Blume–Emery–Griffiths model on the centred rectangular lattice, with J₁, J₂, J₃, K₁ and D

The infinite centred rectangular lattice consists of the integer points (x, y) with x + y even, with metric R² = x² + 2y². Each site has a spin S = 0 or ±1, and H = Σ J SᵢSⱼ + Σ K Sᵢ²Sⱼ² + Σ D Sᵢ², counting each pair once, with couplings labelled by symmetry class.

class | R² | example | pairs per site
1 | 3 | (0,0) to (1,1) | 2
2 | 4 | (0,0) to (2,0) | 1
3 | 8 | (0,0) to (0,2) | 1

Bound the ground-state energy per site, E₀, for (J₁, J₂, J₃, K₁, D) = (−3, 2, 1, 2, 5), (5, −2, 5, 4, 2), (20, 21, −15, 3, −4), (3, 2, −1, 2, 1), (−4, 3, −1, 4, 1), (−4, 3, 1, 2, 1) and (−8, 6, 1, 4, 1).

With spatial averages Q = ⟨S²⟩, C = ⟨SᵢSⱼ⟩ and X = ⟨Sᵢ²Sⱼ²⟩, the energy per site is E = 2J₁C₁ + J₂C₂ + J₃C₃ + 2K₁X₁ + DQ. An inequality that holds in every state of a small cluster can be averaged over all the cluster's symmetry images. That makes it a linear constraint on these moments in any configuration, periodic or not. Below, a, b, c, … are the values on a cluster's sites, in order, and brackets give the classes of their pairs. Each step adds a constraint that the last optimum violates, and minimizes E again. The steps were picked from a wider search, with the final certificate known.

For (−3, 2, 1, 2, 5), E = 5Q − 6C₁ + 2C₂ + C₃ + 4X₁. Term by term, E ≥ −9 at the moments (Q, C₁, C₂, C₃, X₁) = (0, 1, −1, −1, 0).
On the pair a (0,0), b (1,1) [in class 1], the integer N = a−b has ⟨N⟩ = 0 and ⟨N²⟩ = 2Q − 2C₁, so N(N−1) ≥ 0 gives L₁ = Q − C₁ ≥ 0. It was −1 at the last optimum; now linear programming gives E ≥ −4 at (1, 1, −1, −1, 0).
On the sites of L₁, −ab + a²b² ≥ 0 in all 3² states, so L₂ = −C₁ + X₁ ≥ 0. It was −1; now E ≥ −3 at (0, 0, −1, −1, 0).
On (0,0), (2,0) [in class 2], a² + b² + 2ab ≥ 0 in all 3² states, so L₃ = Q + C₂ ≥ 0. It was −1; now E ≥ −1 at (0, 0, 0, −1, 0).
On (0,0), (0,2) [in class 3], a² + b² + 2ab ≥ 0 in all 3² states, so L₄ = Q + C₃ ≥ 0. It was −1; now E ≥ 0 at (0, 0, 0, 0, 0).
The certificate is E = 2L₁ + 4L₂ + 2L₃ + L₄, in which no term is negative. From above, a search of periodic cells suggests S = 0 everywhere. Per cell SᵢSⱼ sums to 0 over 2, 0 over 1 and 0 over 1 pairs, which matches the optimum, so E₀ = 0.
Relative to the ordering energy (a uniformly random configuration’s energy minus this one’s), 46/9, the gap went 176%, 78%, 59%, 20%, 0, and dropping one constraint reopens it to 39% (L₁), 78% (L₂), 39% (L₃) or 20% (L₄). For general couplings the multipliers are D − J₂ − J₃ on L₁, J₂ + J₃ − 2J₁ − D on L₂, J₂ on L₃, J₃ on L₄ and 2J₁ − J₂ − J₃ + 2K₁ + D on X₁. Varying J₂ alone, the proof holds for 0 ≤ J₂ ≤ 2.

For (5, −2, 5, 4, 2), E = 2Q + 10C₁ − 2C₂ + 5C₃ + 8X₁. With L₁ to L₄, E ≥ −15 at (1, −1, 1, −1, 0).
On the sites of L₁, ab + a²b² ≥ 0 in all 3² states, so L₅ = C₁ + X₁ ≥ 0. It was −1; now E ≥ −7 at (1, −1, 1, −1, 1).
On the triangle a (0,0), b (1,1), c (0,2) [ab, bc in class 1; ac in 3], a² + c² + ab + 2ac + bc ≥ 0 in all 3³ states, so L₆ = Q + C₁ + C₃ ≥ 0. It was −1; now E ≥ −5 at (1, 0, 1, −1, 0).
On the sites of L₁, −a² − b² + a²b² ≥ −1 in all 3² states, so L₇ = 1 − 2Q + X₁ ≥ 0. It was −1; now E ≥ −7/2 at (1/2, 0, 1, −1/2, 0).
On the sites of L₃, (a−b)(a−b−1) ≥ 0 gives L₈ = Q − C₂ ≥ 0. It was −1/2; now E ≥ −5/2 at (1/2, 0, 1/2, −1/2, 0).
The certificate is E + 5/2 = 5L₅ + 5L₆ + (5/2)L₇ + 2L₈ + (1/2)X₁. Take S = −1 where y ≡ 0 mod 4; S = +1 for 2; otherwise S = 0 (4-site cell). Per cell SᵢSⱼ sums to 0 over 8, 2 over 4 and −2 over 4 pairs, which matches the optimum, so E₀ = −5/2.
Relative to the ordering energy, 44/9 + 5/2 = 133/18, the gap went 169%, 61%, 34%, 14%, 0, and dropping one constraint reopens it to 68% (L₅), 61% (L₆), 34% (L₇) or 14% (L₈). As Q = 1/2 − (1/2)L₇ + (1/2)X₁, any configuration within ε of E₀ has 1/2 − (1/5)ε ≤ Q ≤ 1/2 + ε.

For (20, 21, −15, 3, −4), E = −4Q + 40C₁ + 21C₂ − 15C₃ + 6X₁. With L₁ to L₈, E ≥ −74 at (1, −1, −1, 1, 1).
On (0,0), (2,0), (1,1) [ac, bc in 1; ab in 2], a² + b² + 2c² + 2ab + 2ac + 2bc − a²c² − b²c² ≥ 0 in all 3³ states, so L₉ = 2Q + 2C₁ + C₂ − X₁ ≥ 0. It was −2; now E ≥ −184/5 at (3/5, −1/5, −3/5, 1, 1/5).
On the sites of L₄, (a−b)(a−b−1) ≥ 0 gives L₁₀ = Q − C₃ ≥ 0. It was −2/5; now E ≥ −34 at (1, 0, −1, 1, 1).
The certificate is E + 34 = L₃ + 26L₇ + 20L₉ + 7L₁₀ + 8(1 − C₃). Take S = −1 where x ≡ 0, 1 mod 4; otherwise S = +1 (4-site cell). Per cell SᵢSⱼ sums to 0 over 8, −4 over 4 and 4 over 4 pairs, which matches the optimum, so E₀ = −34.
Relative to the ordering energy, 34, the gap went 118%, 8.2%, 0, and dropping one constraint reopens it to 51% (L₇), 118% (L₉) or 8.2% (L₁₀). Dropping just L₃ costs nothing. The simpler choice of S = −1 where x ≡ 0 mod 2; otherwise S = +1 (2-site cell) has moments (1, −1, 1, 1, 1), so the certificate's nonzero term is L₃ = 2, and it lies 2 above the lower bound.

For (3, 2, −1, 2, 1), E = Q + 6C₁ + 2C₂ − C₃ + 4X₁. With L₁ to L₁₀, E ≥ −8/5 at (3/5, −1/5, −3/5, 3/5, 1/5).
On the sites of L₉, a² + b² + 2ab + ac + bc ≥ 0 in all 3³ states, so L₁₁ = Q + C₁ + C₂ ≥ 0. It was −1/5; now E ≥ −4/3 at (2/3, −1/3, −1/3, 2/3, 1/3).
The certificate is E + 4/3 = (10/3)L₅ + (4/3)L₇ + (2/3)L₉ + L₁₀ + (4/3)L₁₁. Take S = −1 where x ≡ 0 mod 3; S = +1 for 1; otherwise S = 0 (3-site cell). Per cell SᵢSⱼ sums to −2 over 6, −1 over 3 and 2 over 3 pairs, which matches the optimum, so E₀ = −4/3.
Relative to the ordering energy, 22/9 + 4/3 = 34/9, the gap went 7.1%, 0, and dropping one constraint reopens it to 57% (L₅), 18% (L₇), 18% (L₉), 8.8% (L₁₀) or 7.1% (L₁₁). The simpler choice of S = 0 everywhere has moments (0, 0, 0, 0, 0), so the certificate's nonzero term is L₇ = 1, and it lies (4/3)·1 = 4/3 above the lower bound.

For (−4, 3, −1, 4, 1), E = Q − 8C₁ + 3C₂ − C₃ + 8X₁. With L₁ to L₁₁, E ≥ −3 at (1, 1, −1, 1, 1).
On the sites of L₉, (a+b−2c)(a+b−2c−1) ≥ 0 gives L₁₂ = 3Q − 4C₁ + C₂ ≥ 0. It was −2; now E ≥ −2 at (2/3, 1/3, −2/3, 2/3, 1/3).
On the sites of L₉, a² + b² + 2ab − ac − bc ≥ 0 in all 3³ states, so L₁₃ = Q − C₁ + C₂ ≥ 0. It was −1/3; now E ≥ −3/2 at (1/2, 0, −1/2, 1/2, 0).
The certificate is E + 3/2 = 5L₂ + (3/2)L₇ + L₁₀ + 3L₁₃ + (3/2)X₁. Take S = −1 where x ≡ 0 mod 4; S = +1 for 2; otherwise S = 0 (4-site cell). Per cell SᵢSⱼ sums to 0 over 8, −2 over 4 and 2 over 4 pairs, which matches the optimum, so E₀ = −3/2.
Relative to the ordering energy, 38/9 + 3/2 = 103/18, the gap went 26%, 8.7%, 0, and dropping one constraint reopens it to 29% (L₂), 26% (L₇), 8.7% (L₁₀) or 8.7% (L₁₃). For general couplings the multipliers are −2J₁ − J₂ on L₂, (J₂ − J₃ − D)/2 on L₇, −J₃ on L₁₀, J₂ on L₁₃ and (4J₁ + J₂ + J₃ + 4K₁ + D)/2 on X₁. Varying J₃ alone, the proof holds for −4 ≤ J₃ ≤ 0. Below −4 the structure is beaten by S = −1 where x ≡ 0, 1 mod 6; S = +1 for 3, 4; otherwise S = 0 (6-site cell), with moments (2/3, 1/3, −1/3, 2/3, 1/3). Above 0 it is beaten by S = −1 at (0,0); S = +1 at (0,2); otherwise S = 0, with periods (2,2), (2,−2) (4-site cell), with moments (1/2, 0, −1/2, −1/2, 0).

For (−4, 3, 1, 2, 1), E = Q − 8C₁ + 3C₂ + C₃ + 4X₁. With L₁ to L₁₃, E ≥ −11/4 at (3/4, 1/2, −1/4, −3/4, 1/2).
On the rhombus a (1,−1), b (0,0), c (2,0), d (1,1) [ab, ac, bd, cd in 1; bc in 2; ad in 3], N = b+c−a−d has ⟨N⟩ = 0 and ⟨N²⟩ = 4Q − 8C₁ + 2C₂ + 2C₃, so N(N−1) ≥ 0 gives L₁₄ = 2Q − 4C₁ + C₂ + C₃ ≥ 0. It was −3/2; now E ≥ −3/2 at (1/2, 0, −1/2, −1/2, 0).
The certificate is E + 3/2 = (5/2)L₂ + (1/2)L₃ + (3/2)L₇ + (3/2)L₁₃ + L₁₄. Take S = −1 at (0,0); S = +1 at (0,2); otherwise S = 0, with periods (2,2), (2,−2) (4-site cell). Per cell SᵢSⱼ sums to 0 over 8, −2 over 4 and −2 over 4 pairs, which matches the optimum, so E₀ = −3/2.
Relative to the ordering energy, 22/9 + 3/2 = 71/18, the gap went 32%, 0, and dropping one constraint reopens it to 17% (L₂), 38% (L₇), 13% (L₁₃) or 32% (L₁₄). Dropping just L₃ costs nothing. For general couplings the multipliers are (4K₁ + D − J₂ − J₃)/2 on L₂, (4J₁ + J₂ + 5J₃ + 4K₁ + D)/2 on L₃, (J₂ + J₃ − D)/2 on L₇, (J₂ − 4J₁ − 7J₃ − 4K₁ − D)/2 on L₁₃ and J₃ on L₁₄. Varying J₃ alone, the proof holds for 4/5 ≤ J₃ ≤ 10/7.

For (−8, 6, 1, 4, 1), E = Q − 16C₁ + 6C₂ + C₃ + 8X₁. With L₁ to L₁₄, E ≥ −4 at (3/4, 1/2, −1/4, 3/4, 1/2).
On the rhombus a (1,−1), b (0,0), c (2,0), d (1,1), add these lines, whose means follow the arrows:
  2(b² + c²) + a² + d² → 6Q
  −3(ab + ac + bd + cd) → −12C₁
  4bc → 4C₂
  2ad → 2C₃
Over 3⁴ states the least sum is 0, so L₁₅ = 3Q − 6C₁ + 2C₂ + C₃ ≥ 0. It was −1/2; now E ≥ −10/3 at (2/3, 1/3, −1/3, 2/3, 1/3).
The certificate is E + 10/3 = (14/3)L₂ + (10/3)L₇ + (1/3)L₁₀ + (10/3)L₁₃ + (4/3)L₁₅. Take S = −1 where x ≡ 0, 1 mod 6; S = +1 for 3, 4; otherwise S = 0 (6-site cell). Per cell SᵢSⱼ sums to 4 over 12, −2 over 6 and 4 over 6 pairs, which matches the optimum, so E₀ = −10/3.
Relative to the ordering energy, 38/9 + 10/3 = 68/9, the gap went 8.8%, 0, and dropping one constraint reopens it to 15% (L₂), 35% (L₇), 1.3% (L₁₀), 8.8% (L₁₃) or 8.8% (L₁₅). As C₃ = 2/3 + (2/3)L₂ − (2/3)L₇ − (7/6)L₁₀ + (1/3)L₁₃ − (1/6)L₁₅, any configuration within ε of E₀ has 2/3 − (7/2)ε ≤ C₃ ≤ 2/3 + (1/7)ε.

The searches whose results were kept took 0.3 s.